Proving the ground-state spin of a six-site cluster with 10 bonds as a hopping varies

The six sites have one orbital each, and the 10 bonds are 1–2–3–4–5–6, 1–3, 1–6, 2–4, 2–6 and 3–5. The Hamiltonian is H = −t Σ hᵢⱼ + U Σ nᵢ↑nᵢ↓, where hᵢⱼ = Σσ (c†ᵢσ cⱼσ + h.c.) hops along a bond. Here t = −1 and U = 8, so energies are in units of |t|.

Let H(λ) be this Hamiltonian with the hopping on 2–6 and 3–5 multiplied by λ. E(S) is the finite model's lowest energy with four electrons and total spin S. Which spin is lowest at each point of 0.2 ≤ λ ≤ 0.6?

Lower bounds are rounded down, intervals where the spin is proved are rounded inwards, and those that contain a crossing outwards. Percentages come from the printed intervals.

Values on a grid prove nothing in between, but each E is a minimum of functions linear in λ, and so is concave. It therefore lies above the chord through any two lower bounds, between their points, and below the straight line ⟨H(λ)⟩ of any one trial state, whose slope is that state's hopping energy on the scaled bonds per unit λ. The lower bounds below come from verified Cholesky factorizations (the numbers of multiplets are 105 for S = 0 and 105 for S = 1; 0.1 s in all), and the lines from the lowest state at each point, rounded upwards.

λ | E(0) ≥ | line above E(0) | E(1) ≥ | line above E(1) | other spins ≥
0.2 | −4.6672 | −4.575 − 0.4605λ | −4.6990 | −4.6786 − 0.1016λ | −3.7322
0.275 | −4.7087 | −4.5338 − 0.6356λ | −4.7102 | −4.6561 − 0.1963λ | −3.7119
0.3 | −4.7252 | −4.5206 − 0.6815λ | −4.7155 | −4.6469 − 0.2282λ | −3.7053
0.6 | −4.9879 | −4.3709 − 1.0281λ | −4.8420 | −4.4729 − 0.6149λ | −3.8096

The lines above E(0) from λ = 0.3 and 0.6 meet at λ ≈ 0.4319, at a height of −4.8149. The nearest rival chord, under E(1), is at −4.7711 there and clears both ends too, so S = 0 on that whole interval. Between λ = 0.2 and 0.275, the chord under E(0) minus the line −4.6786 − 0.1016λ above E(1) goes from 0.03172 to −0.00216, which gives S = 1 from 0.2 up to 0.270. Between λ = 0.3 and 0.275, the chord under E(1) minus the line −4.5206 − 0.6815λ above E(0) goes from 0.00955 to −0.0021875, which gives S = 0 from 0.3 down to 0.280. The points were chosen one at a time, each near the middle of a long stretch that was still open. Using every interval's chords and the lines from its two ends, they decide this much:

point added | proved | share of the range left open
0.2 and 0.6 | S = 1 on (0.2, 0.245); S = 0 on (0.383, 0.6) | 35%
0.3 | S = 1 on (0.2, 0.272); S = 0 on (0.282, 0.6) | 2.5%
0.275 | S = 1 on (0.2, 0.27798); S = 0 on (0.27881, 0.6) | 0.21%

The triplet and the singlet cross somewhere in 0.27798 ≤ λ ≤ 0.27881. At λ = 0.275 their lines' slopes are −0.1963 and −0.6356, so raising λ favours the singlet.